Building the Kantorovich potential of six atoms on 12 sites of a triangular lattice

A finite lattice model has six atoms, at most one per site. Along two unit vectors at 60°, the sites are A (2,0), B (5,0), C (2,1), D (4,1), E (1,2), F (2,2), G (3,2), H (1,3), J (2,3), K (0,4), L (1,4), M (2,4):

  A     B
   C   D
  E F G
   H J
  K L M

The soft-core pair energy 100/(1 + r⁶/8) is rounded to w = 89, 23, 11, 2, 1, 0, 0, 0, 0 at squared distances r² = 1, 3, 4, 7, 9, 12, 13, 16, 21. The mean occupations are ρ = A 0.3, B 0.8, C 0.3, D 0.4, E 0.3, F 0.9, G 0.6, H 0.8, J 0.7, K 0.3, L 0.3, M 0.3. A plan is a mixture of configurations (lists of occupied sites) with these means, and V is the least mean repulsion of any plan. No quantum state with these occupations has less.

The pair energies are
  B  C  D  E  F  G  H  J  K  L  M
A 1 89  2 23 11  2  2  1  0  0  0
B    2 89  0  2 11  0  1  0  0  0
C      11 89 89 23 23 11  2  2  1
D          2 23 89  2 11  0  1  2
E            89 11 89 23 23 11  2
F               89 89 89 11 23 11
G                  23 89  2 11 23
H                     89 89 89 23
J                        23 89 89
K                           89 11
L                              89

Given any potential u on the sites, call a configuration's repulsion minus its sum of u its net energy. If c is the lowest of the 924 net energies, averaging gives V ≥ c + Σ u_i ρ_i. Start from the Fermi–Amaldi potential, 5/6 of Σ_{j≠i} w_ij ρ_j, rounded: u = A 41, B 38, C 151, D 133, E 183, F 223, G 189, H 210, J 234, K 113, L 182, M 113. The lowest is CDEJKM, with c = 300 − 151 − 133 − 183 − 234 − 113 − 113 = −627, so V ≥ −627 + 964.4 = 337.4.

If every lowest configuration has at most k atoms in a set S, but ρ(S) > k, raising u on S by δ gains δ(ρ(S) − k), until a fuller configuration ties. Each step scans many sets for an S with a large gain. It lists the configurations that are lowest, then one that ties with them soonest and its present net energy.
1. S = BFH has ρ = 2.5 but gets none from CDEJKM. BCEGJL has 1 there, at 373 − 38 − 151 − 183 − 189 − 234 − 182 = −604, so δ = 23. Now u = (41, 61, 151, 133, 183, 246, 189, 233, 234, 113, 182, 113), c = −627, V ≥ 394.9.
2. S = BFHJ has ρ = 3.2 but gets at most 2 from BCEGJL, BCGHKM, CDEJKM. ABFGHL has 3 there, at 353 − 41 − 61 − 246 − 189 − 233 − 182 = −599, so δ = 28. Now u = (41, 89, 151, 133, 183, 274, 189, 261, 262, 113, 182, 113), c = −683, V ≥ 428.5.
3. S = FHJ has ρ = 2.4 but gets at most 2 from ABFGHL, BCEGJL, BCGHKM. ABDFHJ has 3 there, at 412 − 41 − 89 − 133 − 274 − 261 − 262 = −648, so δ = 35. Now u = (41, 89, 151, 133, 183, 309, 189, 296, 297, 113, 182, 113), c = −753, V ≥ 442.5.
4. S = EFGHJ has ρ = 3.3 but gets 3 from ABDFHJ, ABFGHL. ABEGHJ has 4 there, at 365 − 41 − 89 − 183 − 189 − 296 − 297 = −730, so δ = 23. Now u = (41, 89, 151, 133, 206, 332, 212, 319, 320, 113, 182, 113), c = −822, V ≥ 449.4.
5. S = BCEFJKLM has ρ = 3.9 but gets 3 from ABDFHJ, ABEGHJ, ABFGHL. ADEFJL has 4 there, at 398 − 41 − 133 − 206 − 332 − 320 − 182 = −816, so δ = 6. Now u = (41, 95, 157, 133, 212, 338, 212, 319, 326, 119, 188, 119), c = −840, V ≥ 454.8.
6. S = BDFGHJKLM has ρ = 5.1 but gets at most 5 from ABDFHJ, ABEGHJ, ABFGHL, ADEFJL, BCGHJK. BFGHKM has 6 there, at 384 − 95 − 338 − 212 − 319 − 119 − 119 = −818, so δ = 22. Now u = (41, 117, 157, 155, 212, 360, 234, 341, 348, 141, 210, 141), c = −950, V ≥ 457.
7. S = CEFGHJLM has ρ = 4.2 but gets at most 4 from ABDFHJ, ABFGHL, BCGHJK, BFGHKM. BCFHJM has 5 there, at 519 − 117 − 157 − 360 − 341 − 348 − 141 = −945, so δ = 5. Now u = (41, 117, 162, 155, 217, 365, 239, 346, 353, 141, 215, 146), c = −970, V ≥ 458.
8. S = DFGHJ has ρ = 3.4 but gets 3 from ABFGHL, BCFHJM, BCGHJK, BFGHKM. BCDFHJ has 4 there, at 531 − 117 − 162 − 155 − 365 − 346 − 353 = −967, so δ = 3. Now u = (41, 117, 162, 158, 217, 368, 242, 349, 356, 141, 215, 146), c = −979, V ≥ 459.2.
9. S = ADEGHJM has ρ = 3.4 but gets 3 from ABFGHL, BCDFHJ, BCFHJM, BCGHJK, BFGHKM. ABDFHJ has 4 there, at 412 − 41 − 117 − 158 − 368 − 349 − 356 = −977, so δ = 2. Now u = (43, 117, 162, 160, 219, 368, 244, 351, 358, 141, 215, 148), c = −985, V ≥ 460.
10. S = FGJ has ρ = 2.2 but gets 2 from ABDFHJ, ABFGHL, BCDFHJ, BCFHJM, BCGHJK, BEFGHM, BFGHKM, DEFJKM. BEFGJK has 3 there, at 463 − 117 − 219 − 368 − 244 − 358 − 141 = −984, so δ = 1. Now u = (43, 117, 162, 160, 219, 369, 245, 351, 359, 141, 215, 148), c = −987, V ≥ 460.2.
11. S = EHJL has ρ = 2.1 but gets at most 2 from ABDFHJ, ABFGHL, BCDFHJ, BCFHJM, BCGHJK, BEFGHM, BEFGJK, BFGHKM, DEFJKM. BCGHJL has 3 there, at 463 − 117 − 162 − 245 − 351 − 359 − 215 = −986, so δ = 1. Now u = (43, 117, 162, 160, 220, 369, 245, 352, 360, 141, 216, 148), c = −989, V ≥ 460.3.
12. S = BDFGHJKLM has ρ = 5.1 but gets 5 from ABDFHJ, ABFGHL, BCDFHJ, BCFHJM, BCGHJK, BCGHJL, BDEFJL, BEFGHM, BEFGJK, BEFGJL, DEFJKM. BFGHKM has 6 there, at 384 − 117 − 369 − 245 − 352 − 141 − 148 = −988, so δ = 1. Now u = (43, 118, 162, 161, 220, 370, 246, 353, 361, 142, 217, 149), c = −994, V ≥ 460.4.

No set is short now, yet the lowest configurations still can't be mixed into ρ. Maximizing over all potentials at once, a linear program, gives u = (42, 116, 161, 160, 224, 375, 246, 363, 366, 146, 221, 148), c = −1010 and V ≥ 461.1. Its lowest configurations do yield a plan, which attains that bound:
probability | configuration | repulsion | sum of u
0.2 | BCDFHJ | 531 | 1541
0.1 | ABFGHL | 353 | 1363
0.1 | ADFHJK | 442 | 1452
0.1 | ADFHJM | 444 | 1454
0.1 | BCGHJL | 463 | 1473
0.1 | BEFGHM | 462 | 1472
0.1 | BEFGJK | 463 | 1473
0.1 | BEFGJL | 538 | 1548
0.1 | BFGHKM | 384 | 1394
Hence V = 0.2·531 + 0.1·353 + 0.1·442 + 0.1·444 + 0.1·463 + 0.1·462 + 0.1·463 + 0.1·538 + 0.1·384 = 461.1, which is 117.46 below the mean field, Σ_{i<j} w_ij ρ_i ρ_j = 578.56. Relative to that 117.46, the gap was 105% initially, 16% after step 3, 3.5% after step 6, 0.94% after step 9 and 0.60% after step 12.

An error in the potential leaves the bound valid, at this price:
change | a lowest configuration | change in c | change in Σ u_i ρ_i | loss
u_F + 5 | ABDFHJ | −5 | 4.5 | 0.5
u_F − 5 | BCGHJK | 0 | −4.5 | 4.5
u_J + 5 | ABDFHJ | −5 | 3.5 | 1.5
u_J − 5 | ABFGHL | 0 | −3.5 | 3.5
u_A + 5 | ABDFHJ | −5 | 1.5 | 3.5
u_A − 5 | BCDFHJ | 0 | −1.5 | 1.5
u_K + 5 | ADFHJK | −5 | 1.5 | 3.5
u_K − 5 | ABDFHJ | 0 | −1.5 | 1.5